Three-index conditions on a few orbitals: 1,2,5-thiadiazole (C₂H₂N₂S), (10e, 10o)

The model geometry is planar C2v, with these bond lengths in Å: C1–C2 1.41; C1–N2, C2–N1 1.31; each N–S 1.62; C1–H1, C2–H2 1.07. Angles: N2–C1–C2 113°, H1–C1–C2 127°. H is the Coulomb Hamiltonian of 10 electrons in the 10 natural orbitals of a ¹A₁ CASSCF/cc-pVDZ solution, with 17 inner orbitals (9 a₁, 2 b₁, 6 b₂) kept full. This finite model is defined by its integrals in double precision, and its lower bounds say nothing about the continuum.

Orbitals (C2v labels; main atomic weights):
1 (a₁): σ(C1–C2); C 2p 42%, C 2s 37%
2 (b₂): σ(C–N); N 2p 53%, C 2p 27%
3 (a₁): σ(C–C, C–N); C 2p 60%, N 2p 35%
4 (b₁): π(C–C, C–N); C 2p 72%, N 2p 26%
5 (a₂): π(C–N); N 2p 75%, C 2p 24%
6 (b₁): π*(C–N, N–S); N 2p 59%, C 2p 27%
7 (a₂): π*(C–C, C–N); C 2p 74%, N 2p 25%
8 (a₁): σ*(C–N); C 2p 33%, N 2p 29%, C 2s 17%
9 (b₂): σ*(C–C, C–N); C 2s 50%, C 2p 20%
10 (b₂): σ*(C1–C2); C 2p 72%, C 2s 8%

The determinant Φ with occupations |2222200000⟩ lies at −583.2966 hartree. E is H's lowest singlet eigenvalue, in millihartree (mEh) from there, and −E will be called the correlation energy. On which orbitals must T1 and T2′ be imposed to mend the DQG lower bound?

Energy bounds are rounded outwards (lower ones down, upper ones up). The gaps and percentages that follow come from the printed numbers.

⟨H⟩ is linear in the one- and two-electron density matrices (the moments), so its minimum under conditions that every state obeys is a lower bound, here certified in interval arithmetic. The minimizing moments are called the optimum. With annihilators a, occupations n = a†a and their total N, ⟨B†B⟩ ≥ 0 for any linear combination B of monomials aa (D), a†a† (Q) or a†a (G). For aaa (T1) or a†aa (T2), the three-electron terms cancel in ⟨B†B + BB†⟩ ≥ 0. T2′ is ⟨B†B + CC†⟩ ≥ 0, where C is of type a†aa and B adds single annihilators to it. The moments are spin-invariant, and obey the sum rules ⟨X(N − 10)⟩ = ⟨XS_z⟩ = 0 for X = 1 or a†a.

Full CI (4,936 ¹A₁ functions) gives a state Ψ with the leading weights |2222200000⟩ 0.906, |2222020000⟩ 0.022, |2221111000⟩ 0.020, |2220202000⟩ 0.0050, |2122110100⟩ 0.0037, |2220220000⟩ 0.0034 and occupations 1.986, 1.980, 1.977, 1.946, 1.915, 0.087, 0.051, 0.022, 0.020, 0.015. Ψ proves E ≤ −146.021 and is numerically exact, so a lower bound's gap to that is its own slack. DQG gives E ≥ −167.6 in 0.3 s, a gap of 21.579 mEh, or 15% of the correlation energy.

Restricted to k orbitals, T1 and T2′ are matrices with one row for each operator, or k(2k² − k + 1) spin-adapted rows. The DQG optimum, with (uncertified) occupations 1.980, 1.976, 1.975, 1.937, 1.902, 0.101, 0.060, 0.025, 0.023, 0.020, violates them by over 10⁻⁵ on 1 of the 45 pairs, 33 of the 120 triples and 158 of the 210 quadruples of orbitals. An eigenvalue is the least value of a condition's mean square over B with coefficients of norm 1. Each line below adds the conditions on one of the most violated sets to DQG, or on all sets of a size at once, as separate matrices.
orbitals | rows | lowest eigenvalue | E ≥ | DQG gap closed
{1,7} | 14 | −0.00056 | −167.6 | 0%
{4,5,6} | 48 | −0.0045 | −167.6 | 0%
{4,5,7} | 48 | −0.0044 | −167.6 | 0%
{1,3,7} | 48 | −0.0026 | −167.6 | 0%
{4,5,6,7} | 116 | −0.0089 | −167.0 | 2.8%
{2,4,5,6} | 116 | −0.0053 | −167.6 | 0%
{3,4,5,6} | 116 | −0.0051 | −167.6 | 0%
{4,5,7,9} | 116 | −0.0050 | −167.6 | 0%
all pairs | 630 | – | −167.6 | 0%
all triples | 5760 | – | −167.5 | 0.5%

Now grow the best of those quadruples, 4 [π(C–C, C–N)], 5 [π(C–N)], 6 [π*(C–N, N–S)] and 7 [π*(C–C, C–N)], by adding each time the orbital that exposes the lowest eigenvalue. The DQG optimum violates T1 on the set. Take B₁ = a₇↑a₅↓a₅↑ and B₂ = a₇↑a₄↓a₄↑ (braces are anticommutators).
rounded mean of | Ψ | DQG
{B₁†, B₁} = n₅↑n₅↓n₇↑ + (1−n₅↑)(1−n₅↓)(1−n₇↑) = 1 − n₅↑ − n₅↓ − n₇↑ + n₅↑n₅↓ + n₅↑n₇↑ + n₅↓n₇↑ | 0.0317 | 0.0374
{B₂†, B₂} = n₄↑n₄↓n₇↑ + (1−n₄↑)(1−n₄↓)(1−n₇↑) | 0.0089 | 0.0003
{B₁†, B₂} = [n₇↑ + (1−n₇↑)]a†₅↑a†₅↓a₄↓a₄↑ = a†₅↑a†₅↓a₄↓a₄↑ | 0.0123 | 0.0139
In the last column the cross term's size exceeds the Cauchy–Schwarz limit √(0.0374×0.0003) = 0.0033. For B = B₁ − 2B₂, ⟨B†B + BB†⟩ = 0.0374 + 4×0.0003 − 4×0.0139 = −0.0170, against 0.0181 in Ψ.
The DQG optimum violates T2′ on the set. Take B₁ = a†₅↓a₆↑a₄↑ and B₂ = a†₄↓a₆↑a₅↑.
rounded mean of | Ψ | DQG
{B₁†, B₁} = n₄↑(1−n₅↓)n₆↑ + (1−n₄↑)n₅↓(1−n₆↑) = n₅↓ − n₄↑n₅↓ + n₄↑n₆↑ − n₅↓n₆↑ | 0.0322 | 0.0365
{B₂†, B₂} = (1−n₄↓)n₅↑n₆↑ + n₄↓(1−n₅↑)(1−n₆↑) | 0.0092 | 0.0004
{B₁†, B₂} = −[n₆↑ + (1−n₆↑)]a†₄↑a†₄↓a₅↓a₅↑ = −a†₄↑a†₄↓a₅↓a₅↑ | −0.0123 | −0.0139
In the last column the cross term's size exceeds the Cauchy–Schwarz limit √(0.0365×0.0004) = 0.0038. For B = B₁ + 2B₂, ⟨B†B + BB†⟩ = 0.0365 + 4×0.0004 − 4×0.0139 = −0.0175, against 0.0198 in Ψ. With 116 rows on {4,5,6,7} (0.4 s), E ≥ −167.0: 2.8% of the DQG gap is closed.

Adding orbital 1, 2, 3, 8, 9 or 10 would expose an eigenvalue of −0.0028, −0.0015, −0.0012, −0.0017, −0.0020 or −0.0017, so 1 [σ(C1–C2)] is next. The previous optimum violates T1 on the enlarged set. Take B₁ = a₇↑a₁↓a₁↑, B₂ = a₆↑a₅↑a₄↓ and B₃ = a₇↑a₄↓a₄↑, with {B₁†, B₂} = 0.
rounded mean of | Ψ | optimum
{B₁†, B₁} = n₁↑n₁↓n₇↑ + (1−n₁↑)(1−n₁↓)(1−n₇↑) = 1 − n₁↑ − n₁↓ − n₇↑ + n₁↑n₁↓ + n₁↑n₇↑ + n₁↓n₇↑ | 0.02507 | 0.02459
{B₂†, B₂} = n₄↓n₅↑n₆↑ + (1−n₄↓)(1−n₅↑)(1−n₆↑) | 0.01692 | 0.01648
{B₃†, B₃} = n₄↑n₄↓n₇↑ + (1−n₄↑)(1−n₄↓)(1−n₇↑) | 0.00893 | 0.00556
{B₁†, B₃} = [n₇↑ + (1−n₇↑)]a†₁↑a†₁↓a₄↓a₄↑ = a†₁↑a†₁↓a₄↓a₄↑ | 0.00168 | 0.00426
{B₂†, B₃} = −[n₄↓ + (1−n₄↓)]a†₅↑a†₆↑a₇↑a₄↑ = −a†₅↑a†₆↑a₇↑a₄↑ | −0.01117 | −0.00916
For B = B₁ − 3B₂ − 5B₃, the last column gives ⟨B†B + BB†⟩ = 0.02459 + 9×0.01648 + 25×0.00556 − 10×0.00426 − 30×0.00916 = −0.00549, against 0.04870 in Ψ.
The previous optimum violates T2′ on the enlarged set. Take B₁ = a†₆↓a₇↑a₅↑, B₂ = a†₇↓a₇↑a₄↑, B₃ = a†₅↓a₅↑a₄↑ and B₄ = a†₁↓a₄↑a₁↑, with {B₁†, B₄} = 0.
rounded mean of | Ψ | optimum
{B₁†, B₁} = n₅↑(1−n₆↓)n₇↑ + (1−n₅↑)n₆↓(1−n₇↑) = n₆↓ − n₅↑n₆↓ + n₅↑n₇↑ − n₆↓n₇↑ | 0.0321 | 0.0368
{B₂†, B₂} = n₄↑n₇↑(1−n₇↓) + (1−n₄↑)(1−n₇↑)n₇↓ | 0.0172 | 0.0163
{B₃†, B₃} = n₄↑n₅↑(1−n₅↓) + (1−n₄↑)(1−n₅↑)n₅↓ | 0.0081 | 0.0089
{B₄†, B₄} = n₁↑(1−n₁↓)n₄↑ + (1−n₁↑)n₁↓(1−n₄↑) | 0.0035 | 0.0009
{B₁†, B₂} = −[n₇↑ + (1−n₇↑)]a†₅↑a†₇↓a₆↓a₄↑ = −a†₅↑a†₇↓a₆↓a₄↑ | −0.0186 | −0.0213
{B₁†, B₃} = −[n₅↑ + (1−n₅↑)]a†₅↓a†₇↑a₆↓a₄↑ = −a†₅↓a†₇↑a₆↓a₄↑ | 0.0057 | 0.0098
{B₂†, B₃} = [n₄↑ + (1−n₄↑)]a†₅↓a†₇↑a₇↓a₅↑ = a†₅↓a†₇↑a₇↓a₅↑ | −0.0075 | −0.0097
{B₂†, B₄} = −[n₄↑ + (1−n₄↑)]a†₁↓a†₇↑a₇↓a₁↑ = −a†₁↓a†₇↑a₇↓a₁↑ | −0.0006 | −0.0021
{B₃†, B₄} = −[n₄↑ + (1−n₄↑)]a†₁↓a†₅↑a₅↓a₁↑ = −a†₁↓a†₅↑a₅↓a₁↑ | 0.0005 | −0.0003
For B = B₁ + 2B₂ + B₃ + 2B₄, the last column gives ⟨B†B + BB†⟩ = 0.0368 + 4×0.0163 + 0.0089 + 4×0.0009 − 4×0.0213 + 2×0.0098 − 4×0.0097 − 8×0.0021 − 4×0.0003 = −0.0079, against 0.0272 in Ψ. With 230 rows on {1,4,5,6,7} (0.5 s), E ≥ −166.8: 3.7% of the DQG gap is closed.

Adding orbital 2, 3, 8, 9 or 10 would expose an eigenvalue of −0.0040, −0.0041, −0.0034, −0.0050 or −0.0015, so 9 [σ*(C–C, C–N)] is next. The previous optimum violates T1 on the enlarged set. Take B₁ = a₉↑a₄↓a₁↑ and B₂ = a₉↓a₄↑a₁↑.
rounded mean of | Ψ | optimum
{B₁†, B₁} = n₁↑n₄↓n₉↑ + (1−n₁↑)(1−n₄↓)(1−n₉↑) = 1 − n₁↑ − n₄↓ − n₉↑ + n₁↑n₄↓ + n₁↑n₉↑ + n₄↓n₉↑ | 0.0063 | 0.0027
{B₂†, B₂} = n₁↑n₄↑n₉↓ + (1−n₁↑)(1−n₄↑)(1−n₉↓) | 0.0063 | 0.0010
{B₁†, B₂} = [n₁↑ + (1−n₁↑)]a†₄↓a†₉↑a₉↓a₄↑ = a†₄↓a†₉↑a₉↓a₄↑ | 0.0007 | 0.0024
In the last column the cross term's size exceeds the Cauchy–Schwarz limit √(0.0027×0.0010) = 0.0016. For B = B₁ − B₂, ⟨B†B + BB†⟩ = 0.0027 + 0.0010 − 2×0.0024 = −0.0011, against 0.0112 in Ψ.
The previous optimum violates T2′ on the enlarged set. Take B₁ = a†₁↓a₆↓a₆↑, B₂ = a†₁↓a₅↓a₅↑, B₃ = a†₉↑a₆↑a₅↑ and B₄ = a†₉↑a₇↑a₄↑, with {B₁†, B₄} = {B₂†, B₄} = 0.
rounded mean of | Ψ | optimum
{B₁†, B₁} = (1−n₁↓)n₆↑n₆↓ + n₁↓(1−n₆↑)(1−n₆↓) = n₁↓ − n₁↓n₆↑ − n₁↓n₆↓ + n₆↑n₆↓ | 0.93408 | 0.93356
{B₂†, B₂} = (1−n₁↓)n₅↑n₅↓ + n₁↓(1−n₅↑)(1−n₅↓) | 0.03144 | 0.03683
{B₃†, B₃} = n₅↑n₆↑(1−n₉↑) + (1−n₅↑)(1−n₆↑)n₉↑ | 0.01408 | 0.01070
{B₄†, B₄} = n₄↑n₇↑(1−n₉↑) + (1−n₄↑)(1−n₇↑)n₉↑ | 0.01300 | 0.01043
{B₁†, B₂} = [(1−n₁↓) + n₁↓]a†₆↑a†₆↓a₅↓a₅↑ = a†₆↑a†₆↓a₅↓a₅↑ | −0.14602 | −0.16753
{B₁†, B₃} = −[n₆↑ + (1−n₆↑)]a†₆↓a†₉↑a₅↑a₁↓ = −a†₆↓a†₉↑a₅↑a₁↓ | 0.01369 | 0.00725
{B₂†, B₃} = [n₅↑ + (1−n₅↑)]a†₅↓a†₉↑a₆↑a₁↓ = a†₅↓a†₉↑a₆↑a₁↓ | −0.00420 | −0.00612
{B₃†, B₄} = [(1−n₉↑) + n₉↑]a†₅↑a†₆↑a₇↑a₄↑ = a†₅↑a†₆↑a₇↑a₄↑ | 0.01117 | 0.00919
For B = B₁ + 6B₂ + 9B₃ − 8B₄, the last column gives ⟨B†B + BB†⟩ = 0.93356 + 36×0.03683 + 81×0.01070 + 64×0.01043 − 12×0.16753 + 18×0.00725 − 108×0.00612 − 144×0.00919 = −0.07052, against 0.47050 in Ψ. With 402 rows on {1,4,5,6,7,9} (0.5 s), E ≥ −165.98: 7.5% of the DQG gap is closed.

Adding orbital 2, 3, 8 or 10 would expose an eigenvalue of −0.0045, −0.0053, −0.0040 or −0.0043, so 3 [σ(C–C, C–N)] is next. With 644 rows on {1,3,4,5,6,7,9} (0.9 s), E ≥ −165.31: 11% of the DQG gap is closed.

Adding orbital 2, 8 or 10 would expose an eigenvalue of −0.0055, −0.0058 or −0.0064, so 10 [σ*(C1–C2)] is next. With 968 rows on {1,3,4,5,6,7,9,10} (1.8 s), E ≥ −160.74: 32% of the DQG gap is closed.

Adding orbital 2 or 8 would expose an eigenvalue of −0.0069 or −0.0073, so 8 [σ*(C–N)] is next. With 1,386 rows on {1,3,4,5,6,7,8,9,10} (3.8 s), E ≥ −156.43: 52% of the DQG gap is closed.

Orbital 2 [σ(C–N)] comes last. With 1,910 rows on {1,2,3,4,5,6,7,8,9,10} (8.3 s), E ≥ −146.924: 96% of the DQG gap is closed, and 0.903 mEh (0.62% of the correlation energy) is left.

Leaving one orbital out loses part of the full gain, from DQG to T1 and T2′ on all orbitals:
orbital | occupation in Ψ | E ≥ | share of the full gain lost
1 [σ(C1–C2)] | 1.986 | −157.86 | 53%
2 [σ(C–N)] | 1.980 | −156.43 | 46%
3 [σ(C–C, C–N)] | 1.977 | −158.72 | 57%
4 [π(C–C, C–N)] | 1.946 | −157.71 | 52%
5 [π(C–N)] | 1.915 | −156.96 | 49%
6 [π*(C–N, N–S)] | 0.087 | −157.15 | 49%
7 [π*(C–C, C–N)] | 0.051 | −157.40 | 51%
8 [σ*(C–N)] | 0.022 | −156.47 | 46%
9 [σ*(C–C, C–N)] | 0.020 | −159.40 | 60%
10 [σ*(C1–C2)] | 0.015 | −155.97 | 44%

So 9 of the 10 orbitals, with 73% of the rows, bring 54% of what all 10 gain.